How a potential on S1 polarizes the rest of thiazole

Thiazole, C₃H₃NS, is the planar ring S–CH–N–CH–CH, numbered 1 to 5 in that order. The ring atoms lie on a circle in the yz plane, with z pointing from its centre to S1 and numbers increasing from +z towards +y, and outside bonds are radial. It has S1–C2 = 1.73, C2–N3 = 1.31, N3–C4 = 1.35, C4–C5 = 1.39, C5–S1 = 1.71 and C–H = 1.09 Å. Ĥ is the Coulomb Hamiltonian of 6 π electrons (38 more are frozen) in 5 orbitals: π₁² π₂² π₃² of Hartree–Fock (RHF) in cc-pVDZ, and the 2 virtual π combinations closest to the STO-3G space. Its rounded integrals define a finite-basis problem, not the continuum one. Energies are in Eh, with totals counted from E(RHF) = −567.303 Eh. The Fock levels are π₁ −0.560 (26% on N3), π₂ −0.385 (50% on S1), π₃ −0.340 (31% each on C4 and C5), π₄ 0.197 (36% on C2) and π₅ 0.332 (40% on C4). Percentages are uncertified weights of orbitals on atoms and, below, of vectors in excitations i → a of the RHF determinant (only the largest are listed).

ψ is the lowest of 50 ¹A′ states (in Cs), with energy E₀. Let O_b be the number of π electrons on atom b, in Löwdin-orthogonalized projections of the valence STO-3G functions. Adding −εO_a to Ĥ, where a is S1, changes ⟨O_b⟩ by εR_b to first order. Bound R_b, first when b is N3. Bounds are rounded outwards. Widths are taken from the printed bounds; other table entries, intermediate steps and diagnostics use unrounded values.

As an exception, the self-response's ratio to the uncoupled one comes from the printed numbers. Its range is rounded outwards.

R_b = 2⟨f|K⁻¹|g⟩, where K = Ĥ − E₀, and f and g are the parts of O_aψ and O_bψ orthogonal to ψ. An untimed diagonalization, then verified, supplies ψ and the gap in K ⪰ Δ for each symmetry in which f has a part:
symmetry | states | lowest state | Δ | f consists of | ‖f‖ | ‖g‖ | ⟨f, g⟩
¹A′ | 49 | 32% π₂ → π₄ | 0.297 | 57% π₂ → π₄ and 24% π₁ → π₄ | 0.4887 | 0.5957 | −0.0216

For any x and y, with residuals r = f − Kx and s = g − Ky, J = ⟨f, y⟩ + ⟨x, s⟩ is off by ⟨r|K⁻¹|s⟩. As ‖2K⁻¹ − 1/Δ‖ ≤ 1/Δ, R_b lies in 2J + (⟨r, s⟩ ± ‖r‖‖s‖)/Δ (Barnsley–Robinson). With x = y = 0 this is (−0.02156 ± 0.4887×0.5957)/0.297 ≈ [−1.06, 0.91]. Taking x = f/ω, with f's mean excitation energy ω = 0.391, and y likewise, gives −0.1678 + (−0.003310 ± 0.1307×0.1118)/0.297 ≈ [−0.229, −0.129]. Later rows make J stationary in larger spaces: the span of O_cψ over all atoms c, or excitations of the determinant. Widths are relative to the uncertified R_b = −0.185.
x and y | dimension | ms | 2J | centre shift | ± | R_b | relative width | R_a
x = y = 0 | 0 | 0.9 | 0 | −0.073 | 0.98 | [−1.06, 0.91] | 1060% | [0.00, 1.61]
x ∝ f, y ∝ g | 1 | 0.9 | −0.1678 | −0.0111 | 0.0492 | [−0.229, −0.129] | 54% | [1.22, 1.34]
span of all O_cψ | 4 | 1 | −0.1698 | −0.0144 | 0.0444 | [−0.229, −0.139] | 49% | [1.22, 1.34]
singles | 6 | 1 | −0.108 | −0.102 | 0.33 | [−0.54, 0.12] | 357% | [0.99, 1.85]
up to doubles | 27 | 1 | −0.16 | −0.042 | 0.174 | [−0.38, −0.02] | 195% | [1.18, 1.58]
up to triples | 43 | 1 | −0.1818 | −0.0092 | 0.0122 | [−0.204, −0.178] | 14% | [1.276, 1.329]

The 4 vectors made from the correlated ψ give an interval 4.0 times narrower than the 27 excitations of the determinant.

For all atoms, beside the uncertified sum over uncoupled RHF orbitals:
b | bonds from S1 | ⟨f, g⟩ | uncoupled | x ∝ f, y ∝ g | span of all O_cψ | up to triples | first of all the trial spaces to fix the sign
S1 | 0 | 0.2388 | 0.883 | [1.22, 1.34] | [1.22, 1.34] | [1.276, 1.329] | x ∝ f, y ∝ g
C2 | 1 | −0.1052 | −0.336 | [−0.57, −0.44] | [−0.556, −0.457] | [−0.530, −0.501] | x ∝ f, y ∝ g
C5 | 1 | −0.0968 | −0.239 | [−0.52, −0.40] | [−0.507, −0.412] | [−0.478, −0.450] | x ∝ f, y ∝ g
N3 | 2 | −0.0216 | −0.161 | [−0.229, −0.129] | [−0.229, −0.139] | [−0.204, −0.178] | x ∝ f, y ∝ g
C4 | 2 | −0.0152 | −0.147 | [−0.18, −0.07] | [−0.177, −0.082] | [−0.142, −0.122] | x ∝ f, y ∝ g

Alternation of the sign with the number of bonds provably fails at N3 and C4. By the best bounds on R_a, the self-response is 1.44 to 1.51 times the uncoupled one.